A massless particle in a power-law potential: local-energy bounds for a nonlocal operator

In the continuum in three dimensions (ħ = c = 1), H = |p| + V(r), where |p| = √(−∇²) and V = r^(1/4). Bound the lowest level E for ℓ = 0, ℓ = 1 and ℓ = 3. Gaps are relative to the kinetic energy.

Bounds are rounded outwards (lower ones down, upper ones up). Gaps come from the printed numbers.

Dividing out r^ℓ turns each sector into the radial problem in D = 3 + 2ℓ dimensions. The kernel of |p| is negative off the diagonal, so Barta's inequality survives: E ≥ inf L, with L = V + (|p|ψ)/ψ, for any positive ψ. Take ψ = z^h Q(z), with z = a²/(a² + r²), h = (D + 1)/2 and a polynomial Q. Since z^h is the Poisson kernel, |p| acts on it by a derivative in a, and further derivatives give |p|z^(h+j) = z^h Tⱼ(z)/a, with T₀ = 2hz − 1 and Tⱼ₊₁ = Tⱼ + [Tⱼ/2 − (1 − z)(hTⱼ + zTⱼ′)]/(h + j). For each number of terms, a is chosen anew and linear programs choose Q, which is rounded to integers, and interval arithmetic proves each infimum. The tables show L at a few radii, the Ritz upper bound from the same functions, and the gap between the two bounds.

For ℓ = 0, D = 3, and the recursion starts with T₀ = −1 + 4z, T₁ = −1/4 − 2z + 6z², T₂ = −1/8 − z/2 − 3z² + 8z³ and T₃ = −5/64 − z/4 − 3z²/4 − 4z³ + 10z⁴.
- a = 2 and Q = 1 give L = V + (−1 + 4z)/2 ≥ 1.26, tightest at r ≈ 5.7. This ψ has ⟨|p|⟩ = 3/4 and ⟨V⟩ ≈ 1.1062.
- a = 2.5 and Q = 11 − 21z + 15z² give L = V + (−61 + 628z − 1368z² + 960z³)/(20Q) ≥ 1.59, tightest at r ≈ 0, 2.0 and 6.8.
- a = 2.5 and Q = 54 − 182z + 289z² − 174z³ − 39z⁴ + 63z⁵ give L ≥ 1.661, tightest at r ≈ 1.3, 2.8 and 6.8.
- With two or four terms the search removed under 15% of the error, so no bound is listed.
terms | L(0.6) | L(2) | L(4) | L(8) | L(20) | lower | upper | gap | lower bound's time
1 | 2.215 | 1.689 | 1.314 | 1.299 | 1.635 | 1.26 | 1.8562 | 177% | 10 ms
3 | 2.212 | 1.599 | 1.643 | 1.599 | 1.873 | 1.59 | 1.6905 | 30% | 0.3 s
6 | 2.041 | 1.679 | 1.677 | 1.668 | 1.923 | 1.661 | 1.6871 | 7.7% | 0.4 s
With up to eight terms Ritz reaches 1.6869, which leaves a gap of 7.7% of the kinetic energy, itself about 0.337.

For ℓ = 1, D = 5, and the recursion starts with T₀ = −1 + 6z, T₁ = −1/6 − 2z + 8z², T₂ = −1/16 − 3z/8 − 3z² + 10z³ and T₃ = −1/32 − 3z/20 − 3z²/5 − 4z³ + 12z⁴.
- a = 3 and Q = 1 give L = V + (−1 + 6z)/3 ≥ 1.59, tightest at r ≈ 8.1. This ψ has ⟨|p|⟩ = 5/6 and ⟨V⟩ ≈ 1.2599.
- a = 4 and Q = 11 − 27z + 20z² give L = V + (−31 + 450z − 1104z² + 800z³)/(16Q) ≥ 1.78, tightest at r ≈ 0 and 3.1.
- a = 4 and Q = 11 − 14z − 9z² + 18z³ give L = V + (−1040 + 11361z − 11496z² − 19440z³ + 25920z⁴)/(480Q) ≥ 1.84, tightest at r ≈ 0, 2.9 and 9.8.
- a = 4 and Q = 55 − 210z + 352z² − 235z³ − 20z⁴ + 67z⁵ give L ≥ 1.901, tightest at r ≈ 2.3, 4.5 and 9.1.
- With two terms the search removed under 15% of the error, so no bound is listed.
terms | L(1) | L(3) | L(6) | L(15) | L(30) | lower | upper | gap | lower bound's time
1 | 2.467 | 1.983 | 1.632 | 1.712 | 2.027 | 1.59 | 2.0933 | 132% | 8 ms
3 | 2.543 | 1.791 | 1.923 | 1.929 | 2.201 | 1.78 | 1.9153 | 35% | 0.3 s
4 | 2.544 | 1.842 | 1.903 | 1.897 | 2.177 | 1.84 | 1.9129 | 19% | 0.4 s
6 | 2.394 | 1.914 | 1.907 | 1.956 | 2.221 | 1.901 | 1.9127 | 3.1% | 0.5 s
With up to eight terms Ritz reaches 1.9124, which leaves a gap of 3.0% of the kinetic energy, itself about 0.382.

For ℓ = 3, D = 9, and the recursion starts with T₀ = −1 + 10z, T₁ = −1/10 − 2z + 12z², T₂ = −1/40 − z/4 − 3z² + 14z³ and T₃ = −1/112 − z/14 − 3z²/7 − 4z³ + 16z⁴.
- a = 5 and Q = 1 give L = V + (−1 + 10z)/5 ≥ 1.8, tightest at r = 0. This ψ has ⟨|p|⟩ = 9/10 and ⟨V⟩ ≈ 1.4595.
- a = 5 and Q = 1 + z give L = V + (−11 + 80z + 120z²)/(50Q) ≥ 1.89, tightest at r = 0.
- a = 6 and Q = 28 − 70z + 47z² give L = V + (−887 + 16330z − 39240z² + 26320z³)/(240Q) ≥ 2.102, tightest at r ≈ 0 and 4.1.
- a = 6 and Q = 557 − 3431z + 9170z² − 12595z³ + 8604z⁴ − 2265z⁵ give L ≥ 2.1765, tightest at r ≈ 0, 4.1, 7.3 and 14.
- With four terms the search removed under 15% of the error, so no bound is listed.
terms | L(2) | L(6) | L(12) | L(25) | L(60) | lower | upper | gap | lower bound's time
1 | 2.713 | 2.185 | 1.957 | 2.113 | 2.597 | 1.8 | 2.3595 | 128% | 6 ms
2 | 2.770 | 2.160 | 1.921 | 2.087 | 2.576 | 1.89 | 2.2591 | 84% | 0.1 s
3 | 2.835 | 2.230 | 2.129 | 2.217 | 2.672 | 2.102 | 2.1942 | 21% | 0.2 s
6 | 2.8879 | 2.1888 | 2.1804 | 2.2635 | 2.7008 | 2.1765 | 2.18507 | 2.0% | 0.9 s
With up to eight terms Ritz reaches 2.18503, which leaves a gap of 2.0% of the kinetic energy, itself about 0.437.

The step from ℓ = 0 to ℓ = 1 is between 0.214 and 0.252.